A massless particle in a harmonic trap with a Gaussian dimple: local-energy bounds for a nonlocal operator

In the continuum in three dimensions (ħ = c = 1), H = |p| + V(r), where |p| = √(−∇²) and V = r²/2 − 20e^(−8r²). Bound the lowest level E for ℓ = 0, ℓ = 1 and ℓ = 3. Gaps are relative to the kinetic energy.

Bounds are rounded outwards (lower ones down, upper ones up). Gaps come from the printed numbers.

Dividing out r^ℓ turns each sector into the radial problem in D = 3 + 2ℓ dimensions. The kernel of |p| is negative off the diagonal, so Barta's inequality survives: E ≥ inf L, with L = V + (|p|ψ)/ψ, for any positive ψ. Take ψ = z^h Q(z), with z = a²/(a² + r²), h = (D + 1)/2 and a polynomial Q. Since z^h is the Poisson kernel, |p| acts on it by a derivative in a, and further derivatives give |p|z^(h+j) = z^h Tⱼ(z)/a, with T₀ = 2hz − 1 and Tⱼ₊₁ = Tⱼ + [Tⱼ/2 − (1 − z)(hTⱼ + zTⱼ′)]/(h + j). For each number of terms, a is chosen anew and linear programs choose Q, which is rounded to integers, and interval arithmetic proves each infimum. The tables show L at a few radii, the Ritz upper bound from the same functions, and the gap between the two bounds.

For ℓ = 0, D = 3, and the recursion starts with T₀ = −1 + 4z, T₁ = −1/4 − 2z + 6z², T₂ = −1/8 − z/2 − 3z² + 8z³ and T₃ = −5/64 − z/4 − 3z²/4 − 4z³ + 10z⁴.
- a = 0.25 and Q = 1 give L = V + (−4 + 16z) ≥ −8.94, tightest at r ≈ 0.16. This ψ has ⟨|p|⟩ = 6 and ⟨V⟩ ≈ −13.9196.
- a = 0.3 and Q = 1 + 7z give L = V + (−55 − 200z + 840z²)/(6Q) ≥ −8.59, tightest at r ≈ 0.17.
- a = 0.4 and Q = 8 − 28z + 41z² give L = V + (−245 + 2700z − 11640z² + 13120z³)/(16Q) ≥ −8.29, tightest at r ≈ 0.057 and 0.30.
- a = 0.4 and Q = 18 − 53z + 98z² + 78z³ give L = V + (−3695 + 17520z − 107280z² + 75520z³ + 124800z⁴)/(64Q) ≥ −8.236, tightest at r ≈ 0.16.
- a = 0.4 and Q = 75 + 337z − 462z² + 2181z³ + 1271z⁴ − 900z⁵ give L ≥ −8.205, tightest at r ≈ 0.18.
terms | L(0.03) | L(0.1) | L(0.2) | L(0.4) | L(1) | lower | upper | gap | lower bound's time
1 | −8.08 | −8.66 | −8.75 | −4.99 | −2.57 | −8.94 | −7.919 | 14% | 7 ms
2 | −7.87 | −8.29 | −8.54 | −6.34 | −6.46 | −8.59 | −8.195 | 5.5% | 0.2 s
3 | −8.289 | −8.287 | −8.259 | −7.907 | −0.264 | −8.29 | −8.1973 | 1.3% | 0.2 s
4 | −8.164 | −8.212 | −8.224 | −8.220 | −3.274 | −8.236 | −8.2032 | 0.46% | 0.3 s
6 | −8.2044 | −8.2032 | −8.2048 | −8.2047 | −8.1822 | −8.205 | −8.20336 | 0.023% | 0.4 s
With up to eight terms Ritz reaches −8.20336, which leaves a gap of 0.023% of the kinetic energy, itself about 7.16.

For ℓ = 1, D = 5, and the recursion starts with T₀ = −1 + 6z, T₁ = −1/6 − 2z + 8z², T₂ = −1/16 − 3z/8 − 3z² + 10z³ and T₃ = −1/32 − 3z/20 − 3z²/5 − 4z³ + 12z⁴.
- a = 0.3 and Q = 1 give L = V + (−10 + 60z)/3 ≥ −4.06, tightest at r ≈ 0.17. This ψ has ⟨|p|⟩ = 25/3 and ⟨V⟩ ≈ −11.456.
- a = 0.25 and Q = 2 − z give L = V + (−22 + 168z − 96z²)/(3Q) ≥ −3.78, tightest at r ≈ 0.21.
- a = 0.4 and Q = 8 − 29z + 71z² give L = V + (−1825 + 19050z − 106800z² + 170400z³)/(96Q) ≥ −3.375, tightest at r ≈ 0.21.
- a = 0.5 and Q = 12 + 752z − 3754z² + 10304z³ − 12420z⁴ + 8143z⁵ give L ≥ −3.34266, tightest at r ≈ 0 and 0.25.
- With four terms the search removed under 15% of the error, so no bound is listed.
terms | L(0.04) | L(0.12) | L(0.25) | L(0.5) | L(1.2) | lower | upper | gap | lower bound's time
1 | −3.43 | −3.91 | −3.63 | −0.62 | −1.44 | −4.06 | −3.122 | 9.6% | 8 ms
2 | −3.31 | −3.46 | −3.65 | −1.14 | −1.86 | −3.78 | −3.286 | 5.1% | 0.3 s
3 | −3.183 | −3.303 | −3.364 | −3.316 | −0.746 | −3.375 | −3.3399 | 0.36% | 0.3 s
6 | −3.34255 | −3.34194 | −3.34265 | −3.34170 | −2.537 | −3.34266 | −3.34038 | 0.023% | 0.5 s
With up to eight terms Ritz reaches −3.34038, which leaves a gap of 0.023% of the kinetic energy, itself about 9.78.

For ℓ = 3, D = 9, and the recursion starts with T₀ = −1 + 10z, T₁ = −1/10 − 2z + 12z², T₂ = −1/40 − z/4 − 3z² + 14z³ and T₃ = −1/112 − z/14 − 3z²/7 − 4z³ + 16z⁴.
- a = 0.4 and Q = 1 give L = V + (−5 + 50z)/2 ≥ 0.2, tightest at r ≈ 1.6. This ψ has ⟨|p|⟩ = 45/4 and ⟨V⟩ ≈ −7.2123.
- a = 0.5 and Q = 1 − 4z + 5z² give L = V + (−29 + 670z − 2520z² + 2800z³)/(20Q) ≥ 2, tightest at r ≈ 1.8.
- a = 0.6 and Q = 28 − 221z + 700z² − 1036z³ + 685z⁴ − 137z⁵ give L ≥ 3.19, tightest at r ≈ 0, 0.38 and 2.0.
- With two or four terms the search removed under 15% of the error, so no bound is listed.
terms | L(0.1) | L(0.3) | L(0.6) | L(1.2) | L(3) | lower | upper | gap | lower bound's time
1 | 2.57 | 3.81 | 4.25 | 0.72 | 2.44 | 0.2 | 4.038 | 46% | 8 ms
3 | 3.34 | 4.37 | 2.81 | 3.04 | 3.79 | 2 | 3.949 | 24% | 0.3 s
6 | 3.61 | 3.75 | 5.12 | 4.03 | 4.57 | 3.19 | 3.915 | 8.7% | 0.8 s
With up to eight terms Ritz reaches 3.896, which leaves a gap of 8.5% of the kinetic energy, itself about 8.29.

The step from ℓ = 0 to ℓ = 1 is between 4.8607 and 4.8647.